Bounds on the lowest ²Σu⁺ and ⁴Σu⁺ levels of Li₃⁶⁺ (line, R = 0.8 bohr)

Three electrons move in the continuum around fixed nuclei: Li(1), Li(2) and Li(3) lie on a line in that order, with spacing R, where R = 0.8. In atomic units Ĥ = h₁ + h₂ + h₃ + 1/r₁₂ + 1/r₁₃ + 1/r₂₃, with h = −∇²/2 − 3/r_Li(1) − 3/r_Li(2) − 3/r_Li(3). Energies omit the nuclear repulsion, 2·9/0.8 + 9/1.6 = 28.125. The point group is D∞h, of whose rotations about the z axis only multiples of 45° are used to sort the states. In each of the sectors ²Σu⁺ (transforming like z) and ⁴Σu⁺, the levels are E₀ ≤ E₁ ≤ …, with each multiplet counted once. Enclose E₀.

Bounds are rounded outwards (lower ones and ρ down, upper ones up). Percentage gaps come from the printed numbers.

The simplest bound unites the centres. With the hydrogen-like g_A = −∇²/2 − 9/r_A, h = (1/3)g_Li(1) + (1/3)g_Li(2) + (1/3)g_Li(3), so dropping the repulsion and filling each g's shells gives at least −91.125 for doublets (1s² 2s) and −60.75 for quartets (1s 2s 2p). The states of h below −1.82 are counted by the eigenvalues above 1 of its Birman–Schwinger kernel. Expanding that in 1950 Sturmians, with a bound on the rest, shows that eigenvalue number 32 is at most 0.968, so there are only 31: 6×σg + 5×σu + 4×πu + 2×πg + 2×δg + δu + φu. Gaussian orbitals |i⟩ approximate those, and 2×πu + 2×σg + πg + 2×σu + δg more allow for correlation. Bounds on their residuals prove h ≥ Σ eᵢ|i⟩⟨i| − 1.82(1 − P), where P projects on all 43. These are the main ones used below, with their radius about the centre of charge, their mean inverse distance from each kind of centre (which shows where they sit) and their e:

orbital | √⟨r²⟩ | ⟨1/r_Li(1)⟩ | ⟨1/r_Li(2)⟩ | e
1σg | 0.586 | 1.46 | 2.83 | −12.307
1σu | 0.880 | 1.99 | 1.33 | −9.880
2σg | 0.934 | 1.78 | 1.92 | −7.748
1πu | 1.00 | 0.96 | 1.27 | −6.157
3σg | 1.4 | 0.84 | 0.97 | −4.839
1πg | 1.4 | 0.90 | 0.87 | −4.373
2σu | 1.8 | 0.81 | 0.76 | −4.073
1δg | 1.6 | 0.66 | 0.76 | −3.621
4σg | 2.0 | 0.70 | 0.79 | −3.389
3σu | 1.6 | 0.87 | 0.79 | −3.047
5σg | 2.6 | 0.51 | 0.53 | −2.648

Without repulsion a configuration has its bare energy, the sum of its e. Bazley's projection restores part of the repulsion: by Cauchy–Schwarz, 1/r₁₂ is at least the operator that is (Q r₁₂ Q)⁻¹ on a set Q of orbital pairs and 0 elsewhere. One use of it is to split Ĥ into pairs, as half the sum of hᵢ + hⱼ + 2/rᵢⱼ. Each term is then above −20.314 (³Σu⁺) as a triplet and −21.602 (¹Σg⁺) as a singlet. That gives (3/4)(−20.314 − 21.602) ≥ −31.437 for doublets, which have on average 3/2 pairs of each kind, and (3/2)(−20.314) ≥ −30.471 for quartets, whose three pairs are all triplets. With the three projected repulsions kept together, a state with an electron outside P is only known to lie above the other two electrons' bound plus that electron's −1.82. That is a ceiling on the bounds, at −23.024 − 1.82 = −24.844 for doublets and −21.230 − 1.82 = −23.050 for quartets. With all pairs in Q, the sectors with the lowest bounds are:

sector | lowest configuration | bare | configurations | E₀ ≥
²Σu⁺ | (1σg)² 1σu | −12.307 − 12.307 − 9.880 = −34.494 | 1472 | −30.745
²Σg⁺ | (1σg)² 2σg | −12.307 − 12.307 − 7.748 = −32.362 | 1518 | −28.846
²Πu | (1σg)² 1πu | −12.307 − 12.307 − 6.157 = −30.771 | 2239 | −27.213
²Πg | (1σg)² 1πg | −12.307 − 12.307 − 4.373 = −28.987 | 2143 | −25.878
²Δg | (1σg)² 1δg | −12.307 − 12.307 − 3.621 = −28.235 | 1688 | −25.342
⁴Σu⁺ | 1σg 1σu 2σg | −12.307 − 9.880 − 7.748 = −29.935 | 633 | −27.098
⁴Πg | 1σg 1σu 1πu | −12.307 − 9.880 − 6.157 = −28.344 | 1034 | −25.557
⁴Πu | 1σg 1σu 1πg | −12.307 − 9.880 − 4.373 = −26.560 | 1036 | −24.112
⁴Σg⁺ | 1σg 1σu 2σu | −12.307 − 9.880 − 4.073 = −26.260 | 632 | −24.041
⁴Δu | 1σg 1σu 1δg | −12.307 − 9.880 − 3.621 = −25.808 | 752 | −23.587

The next bare energies in ²Σu⁺ are 1σg 1σu 2σg at −29.935, (1σg)² 2σu at −28.687 and (1σg)² 3σu at −27.661. The next bare energies in ⁴Σu⁺ are 1σg 1σu 3σg at −27.026, 1σg 1σu 4σg at −25.576 and 1σg 1σu 5σg at −24.835. With Q limited to pairs of the lowest orbitals (49 s in all), the ceiling and the first two levels' bounds are:

orbitals | ²Σu⁺ ceiling | E₀ ≥ | E₁ ≥ | ⁴Σu⁺ ceiling | E₀ ≥ | E₁ ≥
2 | −25.045 | −31.159 | −29.075 | −23.146 | −29.075 | −26.166
3 | −24.978 | −31.018 | −27.232 | −23.096 | −27.324 | −26.116
5 | −24.965 | −31.005 | −27.219 | −23.096 | −27.324 | −26.116
8 | −24.948 | −30.974 | −27.202 | −23.093 | −27.318 | −24.757
12 | −24.936 | −30.930 | −26.660 | −23.080 | −27.259 | −24.732
18 | −24.927 | −30.913 | −26.626 | −23.077 | −27.236 | −24.692
31 | −24.919 | −30.893 | −26.591 | −23.072 | −27.213 | −24.680
37 | −24.889 | −30.805 | −26.514 | −23.057 | −27.152 | −24.638
43 | −24.844 | −30.745 | −26.358 | −23.050 | −27.098 | −24.616

For a normalized ψ of K symmetrized correlated Gaussians, λ = ⟨Ĥ⟩ is an upper bound and r = (Ĥ − λ)ψ is the residual. If λ < ρ ≤ E₁, then (Ĥ − E₀)(Ĥ − ρ) ≥ 0, which gives Temple's E₀ ≥ λ − ‖r‖²/(ρ − λ). Even with half its kinetic energy, h is certified to stay above −17.4. So with T the electrons' kinetic energy and any s > 0, Ĥ + c ≥ (T + s)/2 for c = 52.2 + s/2. Dividing the product by Ĥ + c discounts the residual's short wavelengths, and gives the weighted bound E₀ ≥ λ − μ(ρ + c)/(ρ − λ) for a certified μ ≥ 2⟨r|(T + s)⁻¹|r⟩. Both norms are rounded up far enough to cover the rounding of λ.

²Σu⁺ has ρ = −26.358, s = 10 and c = 57.2:

K | λ | ‖r‖² | μ | Temple's bound | weighted bound | seconds
4 | −30.116 | 69.2 | 0.727 | −48.6 | −36.083 | 0.4
8 | −30.399 | 54.4 | 0.357 | −43.9 | −33.124 | 0.9
16 | −30.525 | 37.2 | 0.154 | −39.46 | −31.665 | 2.0
32 | −30.580 | 23.1 | 0.0462 | −36.06 | −30.918 | 5.6
64 | −30.5966 | 13.2 | 0.0123 | −33.72 | −30.6862 | 18
128 | −30.6009 | 6.76 | 0.00247 | −32.20 | −30.6189 | 64
256 | −30.60177 | 2.74 | 0.000481 | −31.248 | −30.60527 | 240

In the last row ρ − λ = 4.24377, so the weighted bound subtracts 0.000481·30.842/4.24377 ≤ 0.00350.

⁴Σu⁺ has ρ = −24.616, s = 10 and c = 57.2:

K | λ | ‖r‖² | μ | Temple's bound | weighted bound | seconds
4 | −26.738 | 67.1 | 0.476 | −58.4 | −34.048 | 0.2
8 | −26.926 | 54.9 | 0.224 | −50.7 | −30.086 | 0.6
16 | −27.009 | 32.1 | 0.0660 | −40.5 | −27.908 | 1.6
32 | −27.036 | 16.7 | 0.0195 | −33.94 | −27.299 | 5.6
64 | −27.0443 | 7.72 | 0.00410 | −30.23 | −27.0994 | 18
128 | −27.0458 | 4.33 | 0.000818 | −28.83 | −27.0568 | 67
256 | −27.04610 | 2.20 | 0.000157 | −27.952 | −27.04821 | 250

In the last row ρ − λ = 2.43010, so the weighted bound subtracts 0.000157·32.584/2.43010 ≤ 0.00211.

Here are the lower bounds together. In brackets is each one's gap to the best upper bound, relative to the ionization energy (the ion's ground energy, from a separate trial function, less this level's upper bound: −22.936 + 30.601 = 7.665 for ²Σu⁺) and the mean electron repulsion (2.821 for ⁴Σu⁺).

method | ²Σu⁺ | ⁴Σu⁺
united centres | −91.125 (790%) | −60.75 (1195%)
bare | −34.494 (51%) | −29.935 (102%)
pairs | −31.437 (11%) | −30.471 (121%)
Bazley, 43 orbitals | −30.745 (1.9%) | −27.098 (1.8%)
Temple | −31.248 (8.4%) | −27.952 (32%)
weighted | −30.60527 (0.046%) | −27.04821 (0.075%)
E₀ ∈ | [−30.60527, −30.60177] | [−27.04821, −27.04610]

⁴Σu⁺ − ²Σu⁺ is in [3.55356, 3.55917], and the first row whose bound on ⁴Σu⁺ proves that order is "bare". Adding 28.125 for the centres puts ²Σu⁺ above −2.481, at least 11.019 above separated ground-state Li²⁺ + Li²⁺ + Li²⁺ (−9/2 − 9/2 − 9/2 = −13.5). Adding 28.125 for the centres puts ⁴Σu⁺ above 1.076, at least 14.576 above separated ground-state Li²⁺ + Li²⁺ + Li²⁺. The lowest doublet is ²Σu⁺, as the same methods give ²Σg⁺ ≥ −28.846, ²Πu ≥ −27.213, ²Πg ≥ −25.878 and at least −25.342 in every other sector. The lowest quartet is ⁴Σu⁺, as the same methods give ⁴Πg ≥ −25.557, ⁴Πu ≥ −24.112, ⁴Σg⁺ ≥ −24.041 and at least −23.587 in every other sector. The last trial functions have these means, which are not bounds (Σ runs over the electrons or their pairs, and equivalent centres are averaged):

state | kinetic energy | r₁₂ | Σ1/rᵢⱼ | Σ1/r_Li(1) | Σ1/r_Li(2)
²Σu⁺ | 14.487 | 1.06 | 3.660 | 4.946 | 6.357
⁴Σu⁺ | 18.605 | 1.27 | 2.821 | 5.130 | 5.897